# Completing a square for each off-diagonal term: 4 electrons in 3 orbitals of [CH₂=N···CH₃···H]⁻ with C1 1.57 Å from N and 2.27 Å from H9

The reacting complex [CH₂=N···CH₃···H]⁻, with C1 1.57 Å from N and 2.27 Å from H9, in a straight line. We keep 4 electrons in 3 localized RHF/def2-SVP orbitals, and freeze the other 22. Filled in the mean field: 1 = s(H9), 2 = σ(C1–N). Empty: 3 = σ*(C1–N). Only the repulsion integrals that round to at least 10 millihartree in size are kept, and the mean field of the others is included in h.

H = Σ h_pq E_pq + ½ Σ (pq|rs) (E_pq E_rs − δ_qr E_ps), where E_pq = a†_p↑ a_q↑ + a†_p↓ a_q↓. It is defined by these rounded integrals, in units of 5 millihartree, with h_pq = h_qp and (pq|rs) = (qp|rs) = (rs|pq). Any others are zero.
h11 = −169, h22 = −322, h33 = −158, h12 = 2, h13 = 7, h23 = 3
(11|11) = 99, (11|22) = 35, (11|33) = 43, (22|22) = 143, (22|33) = 122, (33|33) = 122
(13|13) = 3, (23|23) = 31
(11|13) = 10, (11|23) = 6, (22|12) = 4, (22|13) = −10, (22|23) = −15, (33|13) = −9
(12|23) = −4

Proved bounds are rounded outwards, the gaps between them come from the printed numbers, and a number after “at most” is rounded up. Means, estimates and other approximate numbers below are rounded one at a time, so a list of them can miss its exact total in the last digit, and one that shows as zero may just be small. The bounds and gains that are used to compare choices come from unrounded coefficients, so a proof with rounded ones can differ from them. Choices that are combined are tuned again together, so their gains do not simply add.

The aim is to bound the lowest energy E with two up and two down electrons from below, by using the Cauchy–Schwarz inequality to trade every term that moves electrons for terms that only count them.

## A trial state

H is small enough to diagonalize numerically, so we use the ground state and its energy to choose a short trial state, allowing up to nine configurations and 30 determinants in all. For an upper bound, mix these configurations, where |220⟩ means a†_1↑ a†_1↓ a†_2↑ a†_2↓ acting on the vacuum, and so on:
φ1 = |220⟩
φ2 = |202⟩
The determinant |220⟩ has the energy −2·169 − 2·322 + 99 + 143 + 4·35 = −600. By the Slater–Condon rules, the lower triangle of ⟨φi|H + 600|φj⟩ is
φ1: 0
φ2: 31, 333
Take ψ = 10 φ1 − φ2. Then ⟨ψ|H + 600|ψ⟩ = −287 and ⟨ψ|ψ⟩ = 101, so E ≤ −600 − 287/101 ≤ −602.84.

## The terms to pay for

Write a1 = a_1↑ and b1 = a_1↓, x1 = a1†a1 and y1 = b1†b1 for their occupations, x1′ = 1 − x1, and so on. Let D be the part of H that is diagonal in these occupations. The ground state can be taken even or odd under reversing all spins. Then a term and its mirror image have the same mean, so we add their coefficients, and we average over each determinant and its mirror image. Measured from −600, D has the values
|220⟩ 0, |↑2↓⟩ 98, |2↑↓⟩ 156, |↑↓2⟩ 246, |022⟩ 331, |202⟩ 333

The amplitude of a single hop can depend on the other occupations. Wherever the hop can act, we can rewrite it by using x + x′ = 1 and the fixed numbers of electrons: the x′ add up to 1 and the y′ add up to 1. We choose the form whose pieces will be cheapest, which usually means factors that are rarely 1 in ψ:
a2†a1: 4 + 8 y2 becomes 12 y1′ + 4 y2′ + 12 y3′
a3†a1: 14 + 20 y1 − 12 x2 − 20 y2 − 18 y3 becomes −36 y1′ + 4 y2′ + 2 y3′
a3†a2: 6 + 12 x1 + 12 y1 − 30 y2 becomes −12 y1′ + 30 y2′

The rest of H is then Σ t (X + X†), with these terms.

| term | X | t | 2t ⟨X⟩ in ψ |
| --- | --- | --- | --- |
| 1 | a1†b3†b2a2 | −8 | 0.00 |
| 2 | a1†b3†b1a3 | 3 | 0.00 |
| 3 | a2†b3†b2a1 | −8 | 0.00 |
| 4 | a2†b3†b2a3 | 31 | 0.00 |
| 5 | a3†b3†b1a1 | 3 | 0.00 |
| 6 | a3†b3†b2a2 | 31 | −6.14 |
| 7 | y1′a2†a1 | 12 | 0.00 |
| 8 | y2′a2†a1 | 4 | 0.00 |
| 9 | y3′a2†a1 | 12 | 0.00 |
| 10 | y1′a3†a1 | −36 | 0.00 |
| 11 | y2′a3†a1 | 4 | 0.00 |
| 12 | y3′a3†a1 | 2 | 0.00 |
| 13 | y1′a3†a2 | −12 | 0.00 |
| 14 | y2′a3†a2 | 30 | 0.00 |

## Choosing how to factor each term

If X = ±A†B, and α and β are positive with αβ ≥ t², then
α A†A + β B†B + t (X + X†) = (αA ± tB)†(αA ± tB)/α + (β − t²/α) B†B ≥ 0.
So the term can be traded for −α A†A − β B†B, which is diagonal. In a state where these two have the means p and q, the best ratio is α/β = q/p, and the trade costs 2|t| √(pq). We want the factoring with the smallest pq, among those with at most two fermion operators in each factor. To estimate p and q, use ψ, adding 0.001 to the probability of every determinant, without normalizing again, so that none is free.

Term 1, a1†b3†b2a2:
(b3a1)†(b2a2): ⟨x1y3⟩ ≈ 0.0139 and ⟨x2y2⟩ ≈ 0.9941, which costs about 1.88
−(b2†a1)†(b3†a2): ⟨x1y2′⟩ ≈ 0.0119 and ⟨x2y3′⟩ ≈ 0.9921, which costs about 1.74
(a2†a1)†(b3†b2): ⟨x1x2′⟩ ≈ 0.0129 and ⟨y2y3′⟩ ≈ 0.9931, which costs about 1.81
(b2†b3)†(a1†a2): ⟨y2′y3⟩ ≈ 0.013 and ⟨x1′x2⟩ ≈ 0.003, which costs about 0.10
−(a2†b3)†(a1†b2): ⟨x2′y3⟩ ≈ 0.012 and ⟨x1′y2⟩ ≈ 0.002, which costs about 0.08
(a2†b2†)†(a1†b3†): ⟨x2′y2′⟩ ≈ 0.011 and ⟨x1′y3′⟩ ≈ 0.001, which costs about 0.05
Take (a2†b2†)†(a1†b3†).

Term 4, a2†b3†b2a3:
(b3a2)†(b2a3): ⟨x2y3⟩ ≈ 0.004 and ⟨x3y2⟩ ≈ 0.004, which costs about 0.25
−(b2†a2)†(b3†a3): ⟨x2y2′⟩ ≈ 0.002 and ⟨x3y3′⟩ ≈ 0.002, which costs about 0.12
(a3†a2)†(b3†b2): ⟨x2x3′⟩ ≈ 0.993 and ⟨y2y3′⟩ ≈ 0.993, which costs about 61.57
(b2†b3)†(a2†a3): ⟨y2′y3⟩ ≈ 0.0129 and ⟨x2′x3⟩ ≈ 0.0129, which costs about 0.80
−(a3†b3)†(a2†b2): ⟨x3′y3⟩ ≈ 0.002 and ⟨x2′y2⟩ ≈ 0.002, which costs about 0.12
(a3†b2†)†(a2†b3†): ⟨x3′y2′⟩ ≈ 0.001 and ⟨x2′y3′⟩ ≈ 0.001, which costs about 0.06
Take (a3†b2†)†(a2†b3†).

Term 6, a3†b3†b2a2:
(b3a3)†(b2a2): ⟨x3y3⟩ ≈ 0.0139 and ⟨x2y2⟩ ≈ 0.9941, which costs about 7.29
−(b2†a3)†(b3†a2): ⟨x3y2′⟩ ≈ 0.0119 and ⟨x2y3′⟩ ≈ 0.9921, which costs about 6.74
(a2†a3)†(b3†b2): ⟨x2′x3⟩ ≈ 0.0129 and ⟨y2y3′⟩ ≈ 0.9931, which costs about 7.02
(b2†b3)†(a3†a2): ⟨y2′y3⟩ ≈ 0.0129 and ⟨x2x3′⟩ ≈ 0.9931, which costs about 7.02
−(a2†b3)†(a3†b2): ⟨x2′y3⟩ ≈ 0.0119 and ⟨x3′y2⟩ ≈ 0.9921, which costs about 6.74
(a2†b2†)†(a3†b3†): ⟨x2′y2′⟩ ≈ 0.0109 and ⟨x3′y3′⟩ ≈ 0.9911, which costs about 6.44
Take (a2†b2†)†(a3†b3†).

Term 9, y3′a2†a1:
(b3†a2)†(b3†a1): ⟨x2y3′⟩ ≈ 0.992 and ⟨x1y3′⟩ ≈ 0.992, which costs about 23.81
−(a1†b3†)†(a2†b3†): ⟨x1′y3′⟩ ≈ 0.001 and ⟨x2′y3′⟩ ≈ 0.001, which costs about 0.02
(y3′)†(a2†a1): ⟨y3′⟩ ≈ 0.9931 and ⟨x1x2′⟩ ≈ 0.0129, which costs about 2.72
(a1†a2)†(y3′): ⟨x1′x2⟩ ≈ 0.003 and ⟨y3′⟩ ≈ 0.993, which costs about 1.31
Take −(a1†b3†)†(a2†b3†).

Term 14, y2′a3†a2:
(b2†a3)†(b2†a2): ⟨x3y2′⟩ ≈ 0.012 and ⟨x2y2′⟩ ≈ 0.002, which costs about 0.29
−(a2†b2†)†(a3†b2†): ⟨x2′y2′⟩ ≈ 0.011 and ⟨x3′y2′⟩ ≈ 0.001, which costs about 0.20
(y2′)†(a3†a2): ⟨y2′⟩ ≈ 0.0129 and ⟨x2x3′⟩ ≈ 0.9931, which costs about 6.79
(a2†a3)†(y2′): ⟨x2′x3⟩ ≈ 0.0129 and ⟨y2′⟩ ≈ 0.0129, which costs about 0.77
Take −(a2†b2†)†(a3†b2†).

## Balancing the squares

Factor the other terms by the same rule. The bound will be the lowest value of what is left of D, so no determinant may be lowered too far. Each proof is tuned with a small margin for rounding and a slight preference for small α and β, which can lower its bound a little. With the ratios that suit ψ, |220⟩ would be left at about −3.4. Shifting the ratios numerically, to make the lowest value as high as possible, gives these.

| term | t | X | α A†A | β B†B | slack in ψ |
| --- | --- | --- | --- | --- | --- |
| 1 | −8 | (a2†b2†)†(a1†b3†) | 1.53 x2′y2′ | 42 x1′y3′ | 0.02 |
| 2 | 3 | (a3†b1†)†(a1†b3†) | 3 x3′y1′ | 3 x1′y3′ | 0.00 |
| 3 | −8 | (a1†b2†)†(a2†b3†) | 9.85 x1′y2′ | 6.5 x2′y3′ | 0.00 |
| 4 | 31 | (a3†b2†)†(a2†b3†) | 31 x3′y2′ | 31 x2′y3′ | 0.00 |
| 5 | 3 | (a1†b1†)†(a3†b3†) | 266 x1′y1′ | 0.04 x3′y3′ | 0.04 |
| 6 | 31 | (a2†b2†)†(a3†b3†) | 329 x2′y2′ | 2.93 x3′y3′ | 0.02 |
| 7 | 12 | −(a1†b1†)†(a2†b1†) | 10.75 x1′y1′ | 13.4 x2′y1′ | 0.00 |
| 8 | 4 | −(a1†b2†)†(a2†b2†) | 37 x1′y2′ | 0.44 x2′y2′ | 0.00 |
| 9 | 12 | −(a1†b3†)†(a2†b3†) | 8.48 x1′y3′ | 17 x2′y3′ | 0.00 |
| 10 | −36 | −(a1†b1†)†(a3†b1†) | 56 x1′y1′ | 23.15 x3′y1′ | 0.00 |
| 11 | 4 | −(a1†b2†)†(a3†b2†) | 4.92 x1′y2′ | 3.26 x3′y2′ | 0.00 |
| 12 | 2 | −(a1†b3†)†(a3†b3†) | 113 x1′y3′ | 0.04 x3′y3′ | 0.04 |
| 13 | −12 | −(a2†b1†)†(a3†b1†) | 20.9 x2′y1′ | 6.89 x3′y1′ | 0.00 |
| 14 | 30 | −(a2†b2†)†(a3†b2†) | 3.95 x2′y2′ | 228 x3′y2′ | 0.04 |

What is left of D is
|220⟩ −3.01, |↑2↓⟩ −1.76, |2↑↓⟩ −2.38, |↑↓2⟩ 202.965, |022⟩ −1.75, |202⟩ −1.92
Its lowest value gives E ≥ −600 − 3.01 = −603.01. That is at most 0.17 below the upper bound. The slacks in the table account for 0.16, and determinants that are left above the lowest for 0.01.

## Looking for better squares

No ratios can do much better with these squares, because they can't rule out a mixture of determinants with about these probabilities, each including its mirror image, in which the terms lower the energy by as much as the squares allow:
|220⟩ 0.990, |↑2↓⟩ 0.00056, |2↑↓⟩ 0.00028, |↑↓2⟩ 0.0000057, |022⟩ 0.00012, |202⟩ 0.0087
These are rounded, and any under 0.000001 are left out, so they may not add up to exactly 1.

A new square can help only if it rules that mixture out.
- Another factoring can help only if its pq is smaller for the mixture.
- Putting 1 = a†a + aa† between A† and B, for any spin orbital, gives factors with one more fermion operator, which lower fewer determinants.
- A square of two products lets its term lower the energy, whatever its sign in ψ. If the term doesn't really lower the energy, add a third product that cancels the other two on ψ. Its cross terms change other terms' coefficients.

For each term, we scan all the other factorings, and all the ways to insert 1 just once in its present factoring, to find which cost least for the mixture. We also scan the terms' factors for a third product that cancels well. The candidates are the most promising few of each kind, judged by their costs and by the terms' signs in ψ.

With the best unrounded ratios, the squares so far give about −602.97. Here are the candidates that the scan picks, with costs from the unrounded probabilities, and each with the rise from that when all the ratios are balanced again (computed, not proved).
1. Square a2†b2† − a1†b3† + 0.1 a3†b3† for term 1. That term's full cost for the mixture is 0.03, and it contributes 0.00 in ψ. Rise: 0.04.
2. Factor some of term 2 as −(b1†a1)†(b3†a3). Its cost for the mixture goes from 0.00 to 0.00. Rise: 0.00.
3. Factor some of term 10 as (b1†a3)†(b1†a1). Its cost for the mixture goes from 0.01 to 0.01. Rise: 0.00.
We add them in turn, largest rise first, and keep up to four that each gain more than 0.03 plus 6% of the gap to the upper bound, both alone and on top of those already kept. If together they close less than 15% of that gap, we keep none.
Take candidate 1, for a bound of about −602.93.

We scan again, and try two candidates, but none raises the bound by as much as 0.01 (computed, not proved).

## The improved proof

With |A|² = A†A, subtract
20|a2†b2† − a1†b3† + 0.1 a3†b3†|², which takes 20 x2′y2′ + 20 x1′y3′ + 0.2 x3′y3′ from D
That leaves t = 12 for term 1, t = 29 for term 6 and t = 0 for term 12.

| term | t | X | α A†A | β B†B | slack in ψ |
| --- | --- | --- | --- | --- | --- |
| 1 | 12 | (a2†b2†)†(a1†b3†) | 1.3 x2′y2′ | 111 x1′y3′ | 0.01 |
| 2 | 3 | (a3†b1†)†(a1†b3†) | 3 x3′y1′ | 3 x1′y3′ | 0.00 |
| 3 | −8 | (a1†b2†)†(a2†b3†) | 9.53 x1′y2′ | 6.72 x2′y3′ | 0.00 |
| 4 | 31 | (a3†b2†)†(a2†b3†) | 31 x3′y2′ | 31 x2′y3′ | 0.00 |
| 5 | 3 | (a1†b1†)†(a3†b3†) | 286 x1′y1′ | 0.04 x3′y3′ | 0.04 |
| 6 | 29 | (a2†b2†)†(a3†b3†) | 309 x2′y2′ | 2.73 x3′y3′ | 0.02 |
| 7 | 12 | −(a1†b1†)†(a2†b1†) | 11.62 x1′y1′ | 12.4 x2′y1′ | 0.00 |
| 8 | 4 | −(a1†b2†)†(a2†b2†) | 37 x1′y2′ | 0.44 x2′y2′ | 0.00 |
| 9 | 12 | −(a1†b3†)†(a2†b3†) | 14.2 x1′y3′ | 10.15 x2′y3′ | 0.00 |
| 10 | −36 | −(a1†b1†)†(a3†b1†) | 34.75 x1′y1′ | 37.3 x3′y1′ | 0.00 |
| 11 | 4 | −(a1†b2†)†(a3†b2†) | 4.76 x1′y2′ | 3.37 x3′y2′ | 0.00 |
| 13 | −12 | −(a2†b1†)†(a3†b1†) | 12 x2′y1′ | 12 x3′y1′ | 0.00 |
| 14 | 30 | −(a2†b2†)†(a3†b2†) | 3.85 x2′y2′ | 234 x3′y2′ | 0.04 |

What is left of D is
|220⟩ −2.97, |↑2↓⟩ −2.25, |2↑↓⟩ −2.12, |↑↓2⟩ 208.155, |022⟩ −1.37, |202⟩ −1.59
Its lowest value gives E ≥ −600 − 2.97 = −602.97. That is at most 0.13 below the upper bound. The slacks in the table account for 0.11, the squares of three products for 0.00, and determinants that are left above the lowest for 0.01. Rounding accounts for the remaining 0.01.

## Result

So −602.97 ≤ E ≤ −602.84 is proved for this Hamiltonian. The window is 0.13 wide (about 0.65 millihartree), against the 2.84 by which the upper bound lies below the lowest determinant. Diagonalizing in floating point gives E ≈ −602.92, which isn't part of the proof.

# The same method for 4 electrons in 3 orbitals of [CH₂=N···CH₃···H]⁻ with C1 1.88 Å from N and 1.48 Å from H9

The reacting complex [CH₂=N···CH₃···H]⁻, with C1 1.88 Å from N and 1.48 Å from H9, in a straight line. We keep 4 electrons in 3 localized RHF/def2-SVP orbitals, and freeze the other 22. Filled in the mean field: 1 = σ(C1–H9), 2 = σ(C1–N). Empty: 3 = σ*(N–C1–H9). Only the repulsion integrals that round to at least 20 millihartree in size are kept, and the mean field of the others is included in h.

H = Σ h_pq E_pq + ½ Σ (pq|rs) (E_pq E_rs − δ_qr E_ps), where E_pq = a†_p↑ a_q↑ + a†_p↓ a_q↓. It is defined by these rounded integrals, in units of 5 millihartree, with h_pq = h_qp and (pq|rs) = (qp|rs) = (rs|pq). Any others are zero.
h11 = −226, h22 = −262, h33 = −161, h12 = 19, h13 = −17, h23 = −1
(11|11) = 105, (11|22) = 43, (11|33) = 86, (22|22) = 128, (22|33) = 76, (33|33) = 106
(13|13) = 22, (23|23) = 16
(11|13) = −12, (11|23) = −13, (22|13) = 14, (22|23) = 21, (33|12) = −6, (33|13) = 12, (33|23) = −10
(12|13) = −5

The aim is to bound the lowest energy E with two up and two down electrons from below, by using the Cauchy–Schwarz inequality to trade every term that moves electrons for terms that only count them.

## A trial state

H is small enough to diagonalize numerically, so we use the ground state and its energy to choose a short trial state, allowing up to nine configurations and 30 determinants in all. For an upper bound, mix these configurations, where |↑2↓⟩ means a†_1↑ a†_2↑ a†_2↓ a†_3↓ acting on the vacuum, and so on:
φ1 = |220⟩
φ2 = |022⟩
φ3 = |202⟩
φ4 = |↑2↓⟩ − |↓2↑⟩
The determinant |220⟩ has the energy −2·226 − 2·262 + 105 + 128 + 4·43 = −571. By the Slater–Condon rules, the lower triangle of ⟨φi|H + 571|φj⟩ is
φ1: 0
φ2: 22, 231
φ3: 16, 0, 308
φ4: −2, 46, 0, 236
Take ψ = 100 φ1 − 10 φ2 − 5 φ3 + 3 φ4. Then ⟨ψ|H + 571|ψ⟩ = −31036 and ⟨ψ|ψ⟩ = 10143, so E ≤ −571 − 31036/10143 ≤ −574.05.

## The terms to pay for

The ground state can be taken even or odd under reversing all spins. Then a term and its mirror image have the same mean, so we add their coefficients, and we average over each determinant and its mirror image. Measured from −571, D has the values
|220⟩ 0, |↑2↓⟩ 96, |2↑↓⟩ 113, |↑↓2⟩ 196, |022⟩ 231, |202⟩ 308

The amplitude of a single hop can depend on the other occupations. Wherever the hop can act, we can rewrite it by using x + x′ = 1 and the fixed numbers of electrons: the x′ add up to 1 and the y′ add up to 1. We choose the form whose pieces will be cheapest, which usually means factors that are rarely 1 in ψ:
a2†a1: 38 − 12 x3 − 12 y3 becomes 14 y1′ + 14 y2′ + 26 y3′
a3†a1: −34 − 24 y1 + 28 x2 + 28 y2 + 24 y3 becomes 46 y1′ − 6 y2′ − 2 y3′
a3†a2: −2 − 16 x1 − 26 y1 + 42 y2 − 20 y3 becomes 4 y1′ − 64 y2′ − 2 y3′

The rest of H is then Σ t (X + X†), with these terms.

| term | X | t | 2t ⟨X⟩ in ψ |
| --- | --- | --- | --- |
| 1 | a1†b3†b1a2 | −10 | 0.00 |
| 2 | a1†b3†b1a3 | 22 | 0.04 |
| 3 | a2†b3†b1a1 | −10 | 0.00 |
| 4 | a2†b3†b2a3 | 16 | 0.00 |
| 5 | a3†b3†b1a1 | 22 | −4.34 |
| 6 | a3†b3†b2a2 | 16 | −1.58 |
| 7 | y1′a2†a1 | 14 | 0.00 |
| 8 | y2′a2†a1 | 14 | 0.00 |
| 9 | y3′a2†a1 | 26 | 0.00 |
| 10 | y1′a3†a1 | 46 | −0.27 |
| 11 | y2′a3†a1 | −6 | 0.00 |
| 12 | y3′a3†a1 | −2 | −0.12 |
| 13 | y1′a3†a2 | 4 | 0.00 |
| 14 | y2′a3†a2 | −64 | 0.00 |
| 15 | y3′a3†a2 | −2 | 0.00 |

## Choosing how to factor each term

Term 3, a2†b3†b1a1:
(b3a2)†(b1a1): ⟨x2y3⟩ ≈ 0.0147 and ⟨x1y1⟩ ≈ 0.9924, which costs about 2.42
−(b1†a2)†(b3†a1): ⟨x2y1′⟩ ≈ 0.0127 and ⟨x1y3′⟩ ≈ 0.9879, which costs about 2.24
(a1†a2)†(b3†b1): ⟨x1′x2⟩ ≈ 0.0137 and ⟨y1y3′⟩ ≈ 0.9898, which costs about 2.33
(b1†b3)†(a2†a1): ⟨y1′y3⟩ ≈ 0.014 and ⟨x1x2′⟩ ≈ 0.005, which costs about 0.17
−(a1†b3)†(a2†b1): ⟨x1′y3⟩ ≈ 0.0119 and ⟨x2′y1⟩ ≈ 0.0045, which costs about 0.15
(a1†b1†)†(a2†b3†): ⟨x1′y1′⟩ ≈ 0.011 and ⟨x2′y3′⟩ ≈ 0.001, which costs about 0.07
Take (a1†b1†)†(a2†b3†).

Term 5, a3†b3†b1a1:
(b3a3)†(b1a1): ⟨x3y3⟩ ≈ 0.0163 and ⟨x1y1⟩ ≈ 0.9924, which costs about 5.60
−(b1†a3)†(b3†a1): ⟨x3y1′⟩ ≈ 0.01186 and ⟨x1y3′⟩ ≈ 0.98790, which costs about 4.76
(a1†a3)†(b3†b1): ⟨x1′x3⟩ ≈ 0.01375 and ⟨y1y3′⟩ ≈ 0.98979, which costs about 5.13
(b1†b3)†(a3†a1): ⟨y1′y3⟩ ≈ 0.01375 and ⟨x1x3′⟩ ≈ 0.98979, which costs about 5.13
−(a1†b3)†(a3†b1): ⟨x1′y3⟩ ≈ 0.01186 and ⟨x3′y1⟩ ≈ 0.98790, which costs about 4.76
(a1†b1†)†(a3†b3†): ⟨x1′y1′⟩ ≈ 0.010859 and ⟨x3′y3′⟩ ≈ 0.986902, which costs about 4.55
Take (a1†b1†)†(a3†b3†).

Term 6, a3†b3†b2a2:
(b3a3)†(b2a2): ⟨x3y3⟩ ≈ 0.0163 and ⟨x2y2⟩ ≈ 1.0015, which costs about 4.09
−(b2†a3)†(b3†a2): ⟨x3y2′⟩ ≈ 0.0045 and ⟨x2y3′⟩ ≈ 0.9888, which costs about 2.13
(a2†a3)†(b3†b2): ⟨x2′x3⟩ ≈ 0.00546 and ⟨y2y3′⟩ ≈ 0.98979, which costs about 2.35
(b2†b3)†(a3†a2): ⟨y2′y3⟩ ≈ 0.00546 and ⟨x2x3′⟩ ≈ 0.98979, which costs about 2.35
−(a2†b3)†(a3†b2): ⟨x2′y3⟩ ≈ 0.0045 and ⟨x3′y2⟩ ≈ 0.9888, which costs about 2.13
(a2†b2†)†(a3†b3†): ⟨x2′y2′⟩ ≈ 0.00346 and ⟨x3′y3′⟩ ≈ 0.98690, which costs about 1.87
Take (a2†b2†)†(a3†b3†).

Term 9, y3′a2†a1:
(b3†a2)†(b3†a1): ⟨x2y3′⟩ ≈ 0.9888 and ⟨x1y3′⟩ ≈ 0.9879, which costs about 51.39
−(a1†b3†)†(a2†b3†): ⟨x1′y3′⟩ ≈ 0.002 and ⟨x2′y3′⟩ ≈ 0.001, which costs about 0.07
(y3′)†(a2†a1): ⟨y3′⟩ ≈ 0.98979 and ⟨x1x2′⟩ ≈ 0.00546, which costs about 3.82
(a1†a2)†(y3′): ⟨x1′x2⟩ ≈ 0.01375 and ⟨y3′⟩ ≈ 0.98979, which costs about 6.07
Take −(a1†b3†)†(a2†b3†).

Term 10, y1′a3†a1:
(b1†a3)†(b1†a1): ⟨x3y1′⟩ ≈ 0.0119 and ⟨x1y1′⟩ ≈ 0.0029, which costs about 0.54
−(a1†b1†)†(a3†b1†): ⟨x1′y1′⟩ ≈ 0.0109 and ⟨x3′y1′⟩ ≈ 0.0019, which costs about 0.42
(y1′)†(a3†a1): ⟨y1′⟩ ≈ 0.01375 and ⟨x1x3′⟩ ≈ 0.98979, which costs about 10.73
(a1†a3)†(y1′): ⟨x1′x3⟩ ≈ 0.0137 and ⟨y1′⟩ ≈ 0.0137, which costs about 1.26
Take −(a1†b1†)†(a3†b1†).

## Balancing the squares

Factor the other terms by the same rule. With the ratios that suit ψ, |2↑↓⟩ would be left at about −31.3. Shifting the ratios numerically, to make the lowest value as high as possible, gives these.

| term | t | X | α A†A | β B†B | slack in ψ |
| --- | --- | --- | --- | --- | --- |
| 1 | −10 | (a2†b1†)†(a1†b3†) | 52.1 x2′y1′ | 1.92 x1′y3′ | 0.00 |
| 2 | 22 | (a3†b1†)†(a1†b3†) | 22 x3′y1′ | 22 x1′y3′ | 0.08 |
| 3 | −10 | (a1†b1†)†(a2†b3†) | 3.93 x1′y1′ | 25.5 x2′y3′ | 0.04 |
| 4 | 16 | (a3†b2†)†(a2†b3†) | 16 x3′y2′ | 16 x2′y3′ | 0.00 |
| 5 | 22 | (a1†b1†)†(a3†b3†) | 205 x1′y1′ | 2.37 x3′y3′ | 0.02 |
| 6 | 16 | (a2†b2†)†(a3†b3†) | 264 x2′y2′ | 0.97 x3′y3′ | 0.03 |
| 7 | 14 | −(a1†b1†)†(a2†b1†) | 1.34 x1′y1′ | 147 x2′y1′ | 0.01 |
| 8 | 14 | −(a1†b2†)†(a2†b2†) | 83.8 x1′y2′ | 2.34 x2′y2′ | 0.01 |
| 9 | 26 | −(a1†b3†)†(a2†b3†) | 20.68 x1′y3′ | 32.7 x2′y3′ | 0.02 |
| 10 | 46 | −(a1†b1†)†(a3†b1†) | 22.71 x1′y1′ | 93.2 x3′y1′ | 0.03 |
| 11 | −6 | −(a1†b2†)†(a3†b2†) | 24 x1′y2′ | 1.5 x3′y2′ | 0.00 |
| 12 | −2 | −(a1†b3†)†(a3†b3†) | 37 x1′y3′ | 0.11 x3′y3′ | 0.02 |
| 13 | 4 | −(a2†b1†)†(a3†b1†) | 20 x2′y1′ | 0.8 x3′y1′ | 0.00 |
| 14 | −64 | −(a2†b2†)†(a3†b2†) | 44.19 x2′y2′ | 92.7 x3′y2′ | 0.11 |
| 15 | −2 | −(a2†b3†)†(a3†b3†) | 47 x2′y3′ | 0.09 x3′y3′ | 0.09 |

What is left of D is
|220⟩ −3.54, |↑2↓⟩ −2.8, |2↑↓⟩ −2.7, |↑↓2⟩ 32.55, |022⟩ −1.98, |202⟩ −2.53
Its lowest value gives E ≥ −571 − 3.54 = −574.54. That is at most 0.49 below the upper bound. The slacks in the table account for 0.46, and determinants that are left above the lowest for 0.02. Rounding accounts for the remaining 0.01.

## Looking for better squares

No ratios can do much better with these squares, because they can't rule out a mixture of determinants with about these probabilities, each including its mirror image, in which the terms lower the energy by as much as the squares allow:
|220⟩ 0.977, |↑2↓⟩ 0.0053, |2↑↓⟩ 0.0034, |↑↓2⟩ 0.00013, |022⟩ 0.011, |202⟩ 0.0035
These are rounded, and any under 0.000001 are left out, so they may not add up to exactly 1.

With the best unrounded ratios, the squares so far give about −574.49. Here are the candidates that the scan picks, with costs from the unrounded probabilities, and each with the rise from that when all the ratios are balanced again (computed, not proved).
1. Square a3†b1† + a1†b3† − 0.6 a1†b1† for term 2. That term's full cost for the mixture is 0.12, and it contributes 0.04 in ψ. Rise: 0.14.
2. Factor some of term 10 as (b1†a3)†(b1†a1). Its cost for the mixture goes from 0.50 to 0.51. Rise: 0.00.
3. Square a1†b1† − a3†b1† − 2.3 a1†b3† for term 10. That term's full cost for the mixture is 0.50, and it contributes −0.27 in ψ. Rise: 0.14.
4. Factor some of term 14 as (b2†a3)†(b2†a2). Its cost for the mixture goes from 0.31 to 0.32. Rise: 0.00.
5. Square a2†b2† + a3†b2† + 0.05 a3†b3† for term 14. That term's full cost for the mixture is 0.31, and it contributes 0.00 in ψ. Rise: 0.23.
Take candidates 3 and 5, for a bound of about −574.14.

What can't be ruled out now is a mixture of determinants with about these probabilities, each including its mirror image, in which the terms lower the energy by as much as the squares allow:
|220⟩ 0.985, |↑2↓⟩ 0.0017, |2↑↓⟩ 0.00074, |↑↓2⟩ 0.000090, |022⟩ 0.010, |202⟩ 0.0028
These are rounded, and any under 0.000001 are left out, so they may not add up to exactly 1.

With the best unrounded ratios, the squares so far give about −574.14. Here are the candidates that the scan picks, with costs from the unrounded probabilities, and each with the rise from that when all the ratios are balanced again (computed, not proved).
1. Factor some of term 2 as −(b1†a1)†(b3†a3). Its cost for the mixture goes from 0.04 to 0.05. Rise: 0.00.
2. Square a3†b1† + a1†b3† − 0.6 a1†b1† for term 2. That term's full cost for the mixture is 0.04, and it contributes 0.04 in ψ. Rise: 0.00.
3. Square a1†b1† − a2†b3† + 0.1 a3†b3† for term 3. That term's full cost for the mixture is 0.04, and it contributes 0.00 in ψ. Rise: 0.05.
4. Square a1†b3† − a2†b3† − 0.3 a1†b1† for term 9. That term's full cost for the mixture is 0.03, and it contributes 0.00 in ψ. Rise: 0.00.
5. Factor some of term 10 as (b1†a3)†(b1†a1). Its cost for the mixture goes from 0.27 to 0.28. Rise: 0.00.
Take candidate 3, for a bound of about −574.09.

We allow only two rounds, so we stop here.

## The improved proof

With |A|² = A†A, subtract
64|a2†b2† + a3†b2† + 0.05 a3†b3†|², which takes 64 x2′y2′ + 64 x3′y2′ + 0.16 x3′y3′ from D
13.9|a1†b1† − a3†b1† − 2.3 a1†b3†|², which takes 13.9 x1′y1′ + 13.9 x3′y1′ + 73.531 x1′y3′ from D
12|a1†b1† − a2†b3† + 0.1 a3†b3†|², which takes 12 x1′y1′ + 12 x2′y3′ + 0.12 x3′y3′ from D
That leaves t = −9.97 for term 2, t = 2 for term 3, t = 20.8 for term 5, t = 12.8 for term 6, t = 0.13 for term 10, t = 0 for term 14 and t = 0 for term 15.

| term | t | X | α A†A | β B†B | slack in ψ |
| --- | --- | --- | --- | --- | --- |
| 1 | −10 | (a2†b1†)†(a1†b3†) | 26.5 x2′y1′ | 3.78 x1′y3′ | 0.00 |
| 2 | −9.97 | (a3†b1†)†(a1†b3†) | 9.97 x3′y1′ | 9.97 x1′y3′ | 0.00 |
| 3 | 2 | (a1†b1†)†(a2†b3†) | 0.2 x1′y1′ | 20 x2′y3′ | 0.00 |
| 4 | 16 | (a3†b2†)†(a2†b3†) | 16 x3′y2′ | 16 x2′y3′ | 0.00 |
| 5 | 20.8 | (a1†b1†)†(a3†b3†) | 205 x1′y1′ | 2.12 x3′y3′ | 0.01 |
| 6 | 12.8 | (a2†b2†)†(a3†b3†) | 243 x2′y2′ | 0.68 x3′y3′ | 0.01 |
| 7 | 14 | −(a1†b1†)†(a2†b1†) | 1.4 x1′y1′ | 140 x2′y1′ | 0.01 |
| 8 | 14 | −(a1†b2†)†(a2†b2†) | 73 x1′y2′ | 2.69 x2′y2′ | 0.01 |
| 9 | 26 | −(a1†b3†)†(a2†b3†) | 9.79 x1′y3′ | 69.1 x2′y3′ | 0.01 |
| 10 | 0.13 | −(a1†b1†)†(a3†b1†) | 0.04 x1′y1′ | 0.49 x3′y1′ | 0.00 |
| 11 | −6 | −(a1†b2†)†(a3†b2†) | 6 x1′y2′ | 6 x3′y2′ | 0.00 |
| 12 | −2 | −(a1†b3†)†(a3†b3†) | 74 x1′y3′ | 0.06 x3′y3′ | 0.01 |
| 13 | 4 | −(a2†b1†)†(a3†b1†) | 10 x2′y1′ | 1.6 x3′y1′ | 0.00 |

What is left of D is
|220⟩ −3.14, |↑2↓⟩ −2.5155, |2↑↓⟩ 11.45, |↑↓2⟩ 68.25, |022⟩ −1.54, |202⟩ −1.69
Its lowest value gives E ≥ −571 − 3.14 = −574.14. That is at most 0.09 below the upper bound. The slacks in the table account for 0.06, the squares of three products for 0.00, and determinants that are left above the lowest for 0.02. Rounding accounts for the remaining 0.01.

## Result

So −574.14 ≤ E ≤ −574.05 is proved for this Hamiltonian. The window is 0.09 wide (about 0.45 millihartree), against the 3.05 by which the upper bound lies below the lowest determinant. Diagonalizing in floating point gives E ≈ −574.08, which isn't part of the proof.